Five neutrons in the 0k17/2 shell with a schematic force: bounds on the lowest I = 33/2 level

Five neutrons occupy one j = 17/2 orbit, a finite basis of 18 states. In MeV,
H = −2 n₀ − 2 n₂ − 2 n₆ + n₈ + n₁₂ − 3 n₁₄ + 3 n₁₆,
where n_J counts the pairs of angular momentum J = 0, 2, …, 16. Bound E, the lowest of the 15 levels with total spin I = 33/2.

Bounds are rounded outwards (lower ones down, upper ones up), and the certificate's collected terms down. Gaps and percentages come from the printed numbers.

⟨H⟩ depends only on the mean n_J ≥ 0, so minimizing it under any conditions that every state obeys bounds E from below. There are 5·4/2 = 10 pairs, so E ≥ 10·(−3) = −30. Written as a sum over pairs, I² fixes X = 6 n₂ + 20 n₄ + 42 n₆ + 72 n₈ + 110 n₁₀ + 156 n₁₂ + 210 n₁₄ + 272 n₁₆ at I(I + 1) + 5·3·j(j + 1) = 1155/4 + 4845/4 = 1500. These sum rules give −27.15, at n₀ = 20/7 and n₁₄ = 50/7.

The square of the rank-k multipole operator (k = 2, …, 17) can't be negative. Recoupled into pairs, it is G_k = 5 + 2 Σ R_k(J) n_J ≥ 0, with R_k(J) = −18{17/2 17/2 J; 17/2 17/2 k} (a 6j symbol). With v particles unpaired (the seniority), the quasi-spin Casimir gives n₀ = (5 − v)(15 − v)/36. The levels divide into 2 with v = 3 and 13 with v = 5, so n₀ ≤ 2/3.

Of these 17 inequalities the minimum violates eight. Each step imposes the violated one that raises the bound most. Only the closest runners-up are named, and bounds come from the unrounded minima.
1. G₃ = 5 − (9044 n₀ + 7091 n₂ + 3241 n₄ − 994 n₆ − 3766 n₈ − 3595 n₁₀ − 329 n₁₂ + 3640 n₁₄ + 1904 n₁₆)/4522 is −6.46 there. Imposing G₃ ≥ 0 gives E ≥ −26.50, at n₂ ≈ 0.304, n₆ = 285/89 and n₁₄ ≈ 6.49. In its place, G₉ (which was −5.7) would give −27.08, n₀ ≤ 2/3 would give −27.08 and G₁₇ (which was −0.71) would give −27.11.
2. G₉ = 5 − (222870 n₀ − 47265 n₂ − 38985 n₄ + 72885 n₆ − 66921 n₈ + 48371 n₁₀ − 43813 n₁₂ + 78416 n₁₄ + 11084 n₁₆)/111435 is −1.5 there. Imposing G₉ ≥ 0 gives E ≥ −23.68, at n₂ ≈ 0.665, n₆ ≈ 2.02, n₈ ≈ 0.910 and n₁₄ ≈ 6.41.
Now all 17 hold. For a certificate, subtract the conditions with rounded multipliers, collect terms, and give all 10 pairs the lowest coefficient:
H ≥ H − 1.08 G₃ − 1.83 G₉ − 0.00119 (X − 1500)
≥ −12.7650 + 3.8200 n₀ − 1.0898 n₂ + 0.1100 n₄ − 1.0905 n₆ − 1.0842 n₈ − 0.1952 n₁₀ + 0.0162 n₁₂ − 1.0928 n₁₄ + 3.3130 n₁₆
≥ −12.7650 − 10·1.0928 ≥ −23.70. The unrounded certificate, which isn't printed, proves the stronger −23.68.
Leaving out one group at a time, the linear program falls to −27.08 without the odd-rank G_k, and can spare seniority or the even-rank G_k.

Trial states in this sector bound E from above. One of greatest G₂, with n_J ≈ 0.07, 0.68, 1.18, 0.84, 1.06, 0.90, 0.85, 1.24, 3.20, gives E ≤ 4.60. The best I = 33/2 vector in 97 determinants (30 ms), with n_J ≈ 0.04, 0.37, 0.70, 0.69, 0.81, 1.01, 1.81, 3.86, 0.71, gives E ≤ −9.04. The best vector's excess of 14.66 MeV over −23.70 comes from the certificate's terms (multiplier times value in the unrounded state), led by 1.83·2.83 for G₉ (35%), 4.4058·0.710 for n₁₆ (21%), 1.08·2.18 for G₃ (16%), 1.109·1.81 for n₁₂ (14%) and 0.8976·1.01 for n₁₀ (6%).

For O of the form a†a†a† (T1) or a†a†a (T2), the three-body terms of O†O + OO† ≥ 0 cancel, which leaves 46 matrix conditions on the n_J, of size ≤ 9. Step 2 violates 16, above all T2 at rank 1/2. That one implies −83 n₀ + 61 n₂ + 37 n₄ − 9 n₆ + 135 n₈ − 19 n₁₀ + 77 n₁₂ − 48 n₁₄ + 14 n₁₆ ≥ 0, where step 2 has −162, and this cut alone gives −20.82. With all 46, a minimum (uncertified) has n_J ≈ 0.00, 0.17, 0.08, 1.59, 1.76, 0.00, 0.77, 5.64, 0.00.
conditions | E ≥ | gap | time
sum rules | −27.15 | 179% | <1 ms
linear program | −23.68 | 145% | 1 ms
+ T1 | −23.68 | 145% | 20 ms
+ T2 | −17.89 | 88% | 60 ms
Gaps to the upper bound are shares of the 10.09 MeV of binding below 1.05, the mean energy of all states. So −17.89 ≤ E ≤ −9.04 MeV, with the lower bound from the T2 row, whose own certificate isn't printed.

Nearby spins have these numbers of levels, two lower bounds and upper bound.
I | levels | linear program | + T1, T2 | E ≤
25/2 | 19 | −23.83 | −18.78 | −12.66
27/2 | 17 | −23.79 | −18.75 | −11.13
29/2 | 17 | −23.76 | −18.70 | −10.83
31/2 | 15 | −23.72 | −18.35 | −10.84
33/2 | 15 | −23.68 | −17.89 | −9.04
35/2 | 13 | −23.64 | −17.31 | −11.29
37/2 | 12 | −23.60 | −16.37 | −7.67
39/2 | 10 | −23.55 | −15.30 | −6.01
A further trial vector, of unrestricted spin, puts the ground state at or below −14.04. Run on all 32 possible spins, listed or not, the linear program leaves I ≤ 55/2 for it, the least bound among the rest being −13.95 at I = 57/2. Adding T1 and T2 leaves I ≤ 41/2, the least bound among the rest being −13.95 at I = 57/2, where only the linear program was run.